A donor in a parabolic wire and a transverse magnetic field

The confinement has ω_x = 2 and ω_z = 2, and B = 2 lies along z. In effective atomic units and without spin, H = ½(p + A)² + 2x² + 2z² − 1/r, with A = (0, 2x, 0). Enclose E, the lowest level with odd parity under (x, y) → (−x, −y) and odd parity under z → −z, in the 3D continuum.

Bounds, including intermediate ones, are rounded outwards (lower ones down, upper ones up). Gaps and percentages come from the printed numbers.

Expanded, H = H₀ − 1/r with H₀ = ½p² + 4x² + 2z² + 2x p_y. Its normal modes have Ω⁴ − 8Ω² = 0, or Ω = 0 and 2.828; Ω = 2 along z, with one quantum of 2 for the odd parity. So its spectrum in the sector starts at E₀ ≈ 4.414.

By the diamagnetic inequality in the half-space z > 0, 0.105(p + A)² − 1/r ≥ −0.125/0.21. The rest of H is at least 3.8556, so E ≥ 3.2603. Giving 0.075p² to the attraction puts its level n = 3 at −(1/18)/0.15. Then H₀ − 0.075p² has Ω⁴ − 6.8Ω² = 0, or Ω = 0 and 2.6077; Ω = 1.8439 along z, with one quantum of 1.8439 for the odd parity, so it's at least 4.0697. Together, E ≥ 3.6993. From above, the trial function r² e^(−λr) with nℓ, m = 3d, −1 has ⟨H⟩ = 0.5λ² − (1/3)λ − 1 + 28/λ², and λ = 2.8 gives E ≤ 5.5581.

To prove E ≥ ε, show that H − ε has no negative eigenvalue. For a share t of the kinetic energy, write H − ε = [t(p² + λ²)/2 − 1/r] + W. The bracket is diagonal in the Sturmians, which are Coulomb functions with the common exponent λ and ⟨1/r⟩ = 1. Its entries are tλn − 1, with n = radial nodes + ℓ + 1, so only the first few are negative. If W ≥ 0, then W ≥ WP(PWP)⁻¹PW for any projector P (Aronszajn), and with P on a few Sturmians that leaves a finite matrix.

Now P takes all Sturmians with n ≤ N. The upper bound is Rayleigh–Ritz's in the same shells, with its own λ, and both are checked in interval arithmetic.
N | functions | λ | t | lower | upper | gap/binding | seconds, given λ
3 | 2 | 3 | 0.097 | 3.72 | 5.2 | 3.6 | 0.02
4 | 4 | 2.4 | 0.121 | 3.78 | 4.77 | 2.4 | 0.02
5 | 10 | 3 | 0.088 | 3.79 | 4.34 | 1.3 | 0.02
7 | 28 | 3 | 0.082 | 3.85 | 4.14 | 0.70 | 0.02
9 | 60 | 4 | 0.049 | 3.89 | 4.063 | 0.42 | 0.03
12 | 140 | 4 | 0.046 | 3.941 | 4.023 | 0.20 | 0.09
16 | 336 | 4 | 0.042 | 3.976 | 4.004 | 0.068 | 0.4
18 | 480 | 4 | 0.041 | 3.984 | 4.001 | 0.041 | 2
With E₀ ≈ 4.4142, the binding energy obeys 0.413 ≤ E₀ − E ≤ 0.431, and relative gaps use its lower end. The earlier lower bounds fall short of the best upper one by 179% (diamagnetic inequality) and 73% (shared kinetic energy).

Keeping only the lowest angular momenta, at N = 12 and the same λ, with t searched afresh:
max ℓ | its weight in ψ at N = 18 (uncertified) | lower | upper
2 | 0.6568 | 3.75 | 4.61
4 | 0.2310 | 3.82 | 4.25
6 | 0.0770 | 3.87 | 4.11
8 | 0.0246 | 3.917 | 4.049

The best Ritz function's moments (uncertified), with the first trial's in brackets, are ⟨1/r⟩ ≈ 0.611 (0.933), ⟨x²⟩ ≈ 0.220 (0.510), ⟨y²⟩ ≈ 3.13 (0.510), ⟨z²⟩ ≈ 0.730 (0.765) and ⟨L_z⟩ ≈ 0.0552 (−1.00).

Other levels, bounded the same way:
sector | level | lower | upper | level − E ≥ | ≤
even m, even in z | 1 | 0.96355 | 0.96365 | −3.03745 | −3.02035
even m, odd in z | 1 | 3.53031 | 3.53128 | −0.47069 | −0.45272
odd m, even in z | 1 | 1.885 | 1.898 | −2.116 | −2.086

Varying a factor on the confining frequencies:
factor | E₀ | binding at least | at most
0.3 | 1.944 | 0.4742 | 0.4783
0.7 | 3.321 | 0.443 | 0.456
1 | 4.414 | 0.413 | 0.431